Lowest level of a quantum-well structure with 250 meV barriers

In this cross-section the outer rectangles reach to infinity. The inner columns are 6, 3 and 5 nm wide, and the inner row is 6 nm high.

  1    2   [3]   4    5
  6   [7]  [8]  [9]  10
 11   12  [13]  14   15

Brackets mark the well material, with V = 0 and effective mass m = 0.067. Elsewhere V = 250 meV and m = 0.092. Bound the lowest level E of −∇·c∇ + V in the plane, where c = (38.1/m) meV·nm², and its binding energy below the continuum of the quantum wells. Where is the coarse lower bound's slack?

Bounds, including those on the binding energy, are rounded outwards (lower ones down, upper ones up). Gaps and binding energies come from the printed bounds.

In meV and nm, c = 568.7 in the well and 414.1 outside. Motion along any one column or row costs at least that line's one-dimensional lowest level ε.

line | well widths | ε ≥
column 1, 6, 11 | no well | 250
column 2, 7, 12 | 6 nm | 61
column 3, 8, 13 | unbounded | 0
column 4, 9, 14 | 6 nm | 61
column 5, 10, 15 | no well | 250
row 1, 2, 3, 4, 5 | 3 nm | 125.4
row 6, 7, 8, 9, 10 | 14 nm | 18.2
row 11, 12, 13, 14, 15 | 3 nm | 125.4

The outermost lines put the continuum's edge between 125.471 and 125.472. With ε as the potential along the other axis, and the smaller c throughout, the adiabatic bound is E ≥ 50.1 by columns and 57.3 by rows. Hard walls around a 14×6 nm rectangle give E ≤ 568.7×29π²/882 ≤ 184.6, too high to show binding.

Hersch's method gives each shared border its own number p, and adds p∫ψ² over that border to the energy on one side and −p∫ψ² on the other, which changes nothing in total. Each rectangle then separates into intervals with these Robin coefficients at their ends (c∂ψ/∂n + pψ = 0), and E is at least the lowest rectangle's level. The table gives each interval's two coefficients and its ground state, with rounded constants and coordinates measured within the rectangle, and adds up the exact levels, each rounded down.

rectangle | x ends: ground state | y ends: ground state | level ≥
1 | (open, −140): exp(0.338x) | (−235, open): exp(−0.567y) | 250 − 47.4 − 133.4 = 69.2
2 | (140, −160): cosh(0.387x + 1.3) | (−225, open): exp(−0.543y) | 250 − 62.0 − 122.3 = 65.7
3 | (160, 175): cos(0.413x − 0.60) | (−135, open): exp(−0.237y) | 96.9 − 32.1 = 64.8
4 | (−175, 160): cosh(0.423(5−x) + 1.5) | (−215, open): exp(−0.519y) | 250 − 74.2 − 111.7 = 64.1
5 | (−160, open): exp(−0.386x) | (−225, open): exp(−0.543y) | 250 − 61.9 − 122.3 = 65.8
6 | (open, −310): exp(0.749x) | (235, 235): sin(0.343y + 0.54) | 250 − 232.1 + 48.5 = 66.4
7 | (310, −40): sin(0.143x + 0.26) | (225, 225): cos(0.305y − 0.91) | 11.5 + 52.8 = 64.3
8 | (40, 50): cos(0.225x − 0.30) | (135, 135): cos(0.252y − 0.76) | 28.8 + 36.0 = 64.8
9 | (−50, 310): sin(0.156(5−x) + 0.28) | (215, 215): cos(0.300y − 0.90) | 13.7 + 51.1 = 64.8
10 | (−310, open): exp(−0.749x) | (225, 225): sin(0.338y + 0.56) | 250 − 232.1 + 47.3 = 65.2
11 | (open, −140): exp(0.338x) | (open, −235): exp(0.567y) | 250 − 47.4 − 133.4 = 69.2
12 | (140, −160): cosh(0.387x + 1.3) | (open, −225): exp(0.543y) | 250 − 62.0 − 122.3 = 65.7
13 | (160, 175): cos(0.413x − 0.60) | (open, −135): exp(0.237y) | 96.9 − 32.1 = 64.8
14 | (−175, 160): cosh(0.423(5−x) + 1.5) | (open, −215): exp(0.519y) | 250 − 74.2 − 111.7 = 64.1
15 | (−160, open): exp(−0.386x) | (open, −225): exp(0.543y) | 250 − 61.9 − 122.3 = 65.8

Hence E ≥ 64.1, set by rectangles 4 and 14. Subdividing tightens this. Each row below uses the optimal p on its grid for the lower bound, and Rayleigh–Ritz with piecewise biquadratic functions for the upper one. Those end in exponential tails.

parts per inner side | per open side | numbers p | lower | upper | gap/binding | time
1 | 1 | 22 | 64.81 | 69.57 | 8.1% | 8 ms
2 | 2 | 104 | 65.96 | 66.77 | 1.4% | 20 ms
4 | 4 | 448 | 66.35 | 66.57 | 0.37% | 50 ms
8 | 8 | 1856 | 66.491 | 66.547 | 0.095% | 0.2 s
16 | 17 | 8068 | 66.530 | 66.545 | 0.025% | 1.1 s

It binds by 58.926 to 58.942 meV (the table divides by the first), where the adiabatic bound allows 68.2 and the certificate 61.4.

With undivided rectangles, the best p makes all 15 levels equal, and their Lagrange multipliers act as probabilities. On the best trial state the 15 inequalities have a total slack of 66.545 − 64.81 ≈ 1.7. The shares, uncertified, are:

rectangle | multiplier | trial probability | slack
8 | 28.5% | 30.0% | 2.9%
7 | 27.8% | 27.8% | 6.5%
9 | 22.2% | 22.2% | 5.6%
3, 13 (each) | 6.3% | 5.2% | 9.0%
2, 12 (each) | 2.1% | 2.2% | 17.9%
4, 14 (each) | 1.8% | 1.9% | 14.2%
10 | 0.6% | 0.6% | 0.3%
6 | 0.5% | 0.5% | 0.3%
5, 15 (each) | <0.1% | <0.1% | 0.5%
1, 11 (each) | <0.1% | <0.1% | 0.6%
sum as rounded | 100.0% | 99.7% | 100.0%